Casimir bounds for spins 1/2 and 1 on a ring of 3 diamonds

Sites 1, 4, 7 have spin s = 1/2; sites 2, 3, 5, 6, 8, 9 have spin s = 1. H = Σ J Sᵢ·Sⱼ over 15 bonds:
J = 2 on 1–2, 1–3, 1–8, 1–9, 2–4, 3–4, 4–5, 4–6, 5–7, 6–7, 7–8, 7–9
J = 1 on 2–3, 5–6, 8–9
Bound E₀, the lowest of its 5832 energies, by splitting H into solvable pieces.

Bounds are rounded outwards (lower ones down, upper ones up). Gaps, the slack and its shares come from the printed numbers.

If H is a sum of pieces, E₀ is at least the sum of their lowest eigenvalues. S(A) sums the spins on the sites A, so S(A)² = Σ s(s+1) + 2Σ Sᵢ·Sⱼ. Two such spins of sizes a and b, coupled to c (written a ⊗ b → c), have S(A)·S(B) = [c(c+1) − a(a+1) − b(b+1)]/2. Images are under the 48 symmetries generated by (5 6), (8 9), (2 3), (2 8)(3 9)(4 7) and (1 4)(5 8)(6 9).

Minimizing each bond, E₀ ≥ −12×2×(1/2)×(1 + 1) − 3×1×(1 + 1) = −30. That would need S₁·S(2,3,8,9) = −4×1 = −4, below its minimum −2.5.

A star is a site with some of its neighbours. A linear program shares the couplings among stars:
  1.5 S₁·S(2,3,8,9) ≥ −1.5×(1/2)×(4 + 1) = −3.75; likewise S₄·S(2,3,5,6) and S₇·S(5,6,8,9)
  0.5 S₂·S(1,3,4) ≥ −0.5×1×(2 + 1) = −1.5; likewise S₃·S(1,2,4), S₅·S(4,6,7), S₆·S(4,5,7), S₈·S(1,7,9) and S₉·S(1,7,8)
Pairs in several pieces get their full J: 1.5 + 0.5 = 2 on 1–2; 2×0.5 = 1 on 2–3 (and pairs equivalent by symmetry). So E₀ ≥ −3×3.75 − 6×1.5 = −20.25. No weights do better: ⟨Sᵢ·Sⱼ⟩ = −0.625 on 1–2, 1–3, 1–8, 1–9, 2–4, 3–4, 4–5, 4–6, 5–7, 6–7, 7–8, 7–9; −1.75 on 2–3, 5–6, 8–9 obeys all such inequalities at this energy. But it makes S(1,2,3)² = 4.75 + 2×(−2×0.625 − 1.75) = −1.25, below its minimum 0.75.

Adding triangles:
  1.5 S₁·S(2,3,8,9) ≥ −1.5×(1/2)×(4 + 1) = −3.75; likewise S₄·S(2,3,5,6) and S₇·S(5,6,8,9)
  0.25 S(1,2,3)² ≥ 0.25×(1/2)×(3/2) = 0.1875; likewise S(1,8,9)², S(2,3,4)², S(4,5,6)², S(5,6,7)² and S(7,8,9)²
Pairs in several pieces get their full J: 1.5 + 0.5 = 2 on 1–2; 2×0.5 = 1 on 2–3 (and pairs equivalent by symmetry). Subtract the squares' s(s+1) terms, 1.5×0.75 + 3×2 = 7.125. So E₀ ≥ −3×3.75 + 6×0.1875 − 7.125 = −17.25. Bicliques such as S(1,4)·S(2,3) gain nothing.

S(A)², S(B)² and S(A)·S(B) commute, so mixed pieces are solvable too, bonded or not:
  (21/100) S₁·S(2,3,5,6,8,9) + (1/100) S(2,3,5,6,8,9)² is least at 1/2 ⊗ 5 → 9/2: (21/100)×(−3) + (1/100)×30 = −33/100 [3 images]
  −(21/100) S(2,3)·S(5…9) + (11/100) S(2,3)² + (11/200) S(5…9)² is least at 0 ⊗ 1/2 → 1/2: −(21/100)×0 + (11/100)×0 + (11/200)×(3/4) = 33/800 [3 images]
  (42/25) S₁·S(2,3,8,9) + (1/8) S(2,3,8,9)² is least at 1/2 ⊗ 3 → 5/2: (42/25)×(−2) + (1/8)×12 = −93/50 [3 images]
Pairs in several pieces get their full J: 42/25 + 21/100 + 11/100 = 2 on 1–2; 21/100 − 21/100 = 0 on 1–5; 2×1/4 + 11/50 + 2×11/100 + 3×1/50 = 1 on 2–3; 1/4 + 11/100 + 3×1/50 − 2×21/100 = 0 on 2–5 (and pairs equivalent by symmetry). Subtract the squares' s(s+1) terms, (33/200)×(3/4) + 3×2 = 4899/800. So E₀ ≥ −3×33/100 + 3×33/800 − 3×93/50 − 4899/800 = −1257/100.

Any state's mean energy bounds E₀ from above. A collinear state with 2, 3, 5, 6, 8, 9 down frustrates 2–3, 5–6, 8–9 and gives −12×1 + 3×1 = −9. In a coupled state Sᵢ acts as gᵢS(A) (projection theorem), with g = 1 at first. Joining A to B adds the energy K times the product S(A)·S(B), where K = Σ J gᵢgⱼ over the bonds between them:
  Align S(1,7) to 1: g = 1/2.
  Align S(8,9) to 2: g = 1/2, inner bonds 1×1 = 1.
  S₅ with S₆, 1 ⊗ 1 → 1: product (2 − 2 − 2)/2 = −1, K = 1, energy −1; g scales by 1/2 and 1/2.
  S₂ with S₃, 1 ⊗ 1 → 1: product (2 − 2 − 2)/2 = −1, K = 1, energy −1; g scales by 1/2 and 1/2.
  S(2,3) with S(5,6), 1 ⊗ 1 → 2: product (6 − 2 − 2)/2 = 1, K = 0, energy 0; g scales by 1/2 and 1/2.
  S(2,3,5,6) with S₄, 2 ⊗ 1/2 → 3/2: product (3.75 − 6 − 0.75)/2 = −1.5, K = 4×2×(1/4) = 2, energy −3; g scales by (6 − 1.5)/3.75 = 6/5 and −1/5.
  S(2…6) with S(8,9), 3/2 ⊗ 2 → 7/2: product (15.75 − 3.75 − 6)/2 = 3, K = 0, energy 0; g scales by (3.75 + 3)/15.75 = 3/7 and 4/7.
  S(1,7) with S(2…6,8,9), 1 ⊗ 7/2 → 5/2: product (8.75 − 2 − 15.75)/2 = −4.5, K = 4×2×(9/70)×(1/2) + 4×2×(2/7)×(1/2) = 58/35, energy −261/35.
So E₀ ≤ 1 − 2×1 − 3 − 261/35 = −401/35, with S = 5/2.

method | certified E₀ | relative gap to −11.861
15 bonds | ≥ −30.000 | 153%
+ 57 stars | ≥ −20.250 | 71%
+ 6 triangles | ≥ −17.250 | 45%
+ 3 bicliques | ≥ −17.250 | 45%
9 pieces as above | ≥ −12.570 | 6.0%
best mixed pieces found (<0.1 s) | ≥ −12.519 | 5.5%
SDP, ⟨O†O⟩ ≥ 0 for O linear in the spins (5 moments, <0.1 s) | ≥ −23.394 | 97.2%
SDP, O quadratic (41 moments, <0.1 s) | ≥ −12.407 | 4.6%
collinear | ≤ −9.000 | 24%
coupled | ≤ −11.457 | 3.4%
diagonalization (blocks ≤ 272, <0.1 s) | −11.862 to −11.861 | 0

Uncertified ⟨Sᵢ·Sⱼ⟩, averaged over images, in the ground state (coupled state in brackets): −0.619 (−0.436) on 1–2, 1.000 (−0.333) on 2–3. The last split's slack, −11.861 + 12.57 = 0.709, divides among its pieces by how far their means in that state (from unrounded correlations) exceed their minima:
piece | mean | minimum | share with images
1.68 S₁·S(2,3,8,9) + 0.125 S(2,3,8,9)² | −1.70 | −1.86 | 68%
0.21 S₁·S(2,3,5,6,8,9) + 0.01 S(2,3,5,6,8,9)² | −0.284 | −0.33 | 19%
−0.21 S(2,3)·S(5…9) + 0.11 S(2,3)² + 0.055 S(5…9)² | 0.071 | 33/800 | 13%

Diagonalization finds S = 9/2 for the ground state, not the coupled state's 5/2. It puts other total spins, led by 7/2, above −11.842, so at least 0.019 higher.